A Delsarte–Yudin test of an extended cyclic code of length 29 and dimension 7 over GF(2) as a ground state of exp(−2r²) on S²⁸

N = 128 classical particles lie on the unit sphere in ℝ²⁹, and r is the chord between two. The energy E sums exp(−2r²) over all 8128 pairs, and E₀ is its minimum. The candidate is the sequences of length 28 over GF(2) that obey the linear recurrence with characteristic polynomial z⁷ + z⁶ + z⁴ + z³ + z² + 1, each followed by its sum, with each symbol replaced by ±1 and the whole vector normalized.

Bounds are rounded outwards (lower ones down, upper ones up). Unlike other decimals, differences from a bound (also as percentages) use its printed value, and shares of the slack are rounded so that they add up.

Words that differ in w places have the inner product 1 − (2/29)w. The code is linear, and listing it gives each word's partners as 4 at w = 8, 7 at w = 12, 76 at w = 14, 35 at w = 16, 4 at w = 22, 1 at w = 28.

With t = x·y = 1 − r²/2, a pair has f(t) = exp(4t − 4). The zonal polynomials of S²⁸ are P₁ = t, P₂ = (29t² − 1)/28, P₃ = (31t³ − 3t)/28, P₄ = (341t⁴ − 62t² + 1)/280, … Decimals are calculated from unrounded values, and then rounded.
t | partners n | f | P₂ | P₃ | P₄
−27/29 | 1 | 0.0004420277 | 25/29 | −19359/24389 | 0.72671
−15/29 | 4 | 0.002313565 | 7/29 | −2385/24389 | 0.031501
−3/29 | 35 | 0.01210916 | −5/203 | 1683/170723 | 0.0013413
1/29 | 76 | 0.02102446 | −1/29 | −89/24389 | 2341/707281
5/29 | 7 | 0.03650358 | −1/203 | −2185/170723 | −0.0019347
13/29 | 4 | 0.1100416 | 5/29 | 1261/24389 | 29189/3536405
So E/N = ½ Σ n f = 1.363534. The candidate's structure factors S_k = 1 + Σ n P_k are S₁ = 0, S₂ = 0, S₃ = 0, S₄ = 264704/121945, so it's a 3-design. Any configuration's S_k are sums of squares, and for h = Σ c_k P_k,
2E/N = 128c₀ − h(1) + Σ n (f − h) + Σ_(k≥1) c_k S_k.
A bound needs h ≤ f and c₁, c₂, … ≥ 0.

In an ideal 3-design, the 127 partners would have Σt = −1, Σt² = 99/29, Σt³ = −1. Gauss quadrature puts them at the roots of 203t² + 58t − 5, that is at −0.3551, 0.0694, with weights 23.11, 103.89. Let h touch f nearby. The divided differences of f at −3/8, −3/8, 1/10, 1/10 are
order 0: 0.004086771, 0.004086771, 0.02732372, 0.02732372
order 1: 0.01634709, 0.0489199, 0.1092949
order 2: 0.06857434, 0.1271052
order 3: 0.123223
Newton's products expand as
t + 3/8 = 3/8 + P₁
(t + 3/8)² = 325/1856 + (3/4) P₁ + (28/29) P₂
(t + 3/8)²(t − 1/10) = 31/3712 + (1611/9920) P₁ + (91/145) P₂ + (28/31) P₃
So h = 0.0232539 + 0.08778915 P₁ + 0.1435427 P₂ + 0.1112982 P₃. The slack f − h = (t + 3/8)²(t − 1/10)² f⁽⁴⁾(ξ)/24 is nonnegative, like every derivative of f. Hence E₀/N ≥ (128c₀ − h(1))/2 ≈ (128 × 0.0232539 − 0.365884)/2, and
1.3053 ≤ E₀/N ≤ 1.3636.

These bounds differ by 0.0583, which is 35% of the 0.165 saved over random positions. Of the slack, 20.2% comes from t = −27/29, 2.4% from t = −15/29, 11.3% from t = −3/29, 6.5% from t = 1/29, 1.5% from t = 5/29 and 58.1% from t = 13/29. The candidate is not a ground state: numerical descent reaches a verified E/N ≤ 1.3154, which is below the candidate's E/N by 0.0481, or 83% of the gap. So 1.3053 ≤ E₀/N ≤ 1.3154.

Lower degrees give 1.12 (degree 1, contacts at −0.008) and 1.22 (degree 2, contacts at −1, 0.019).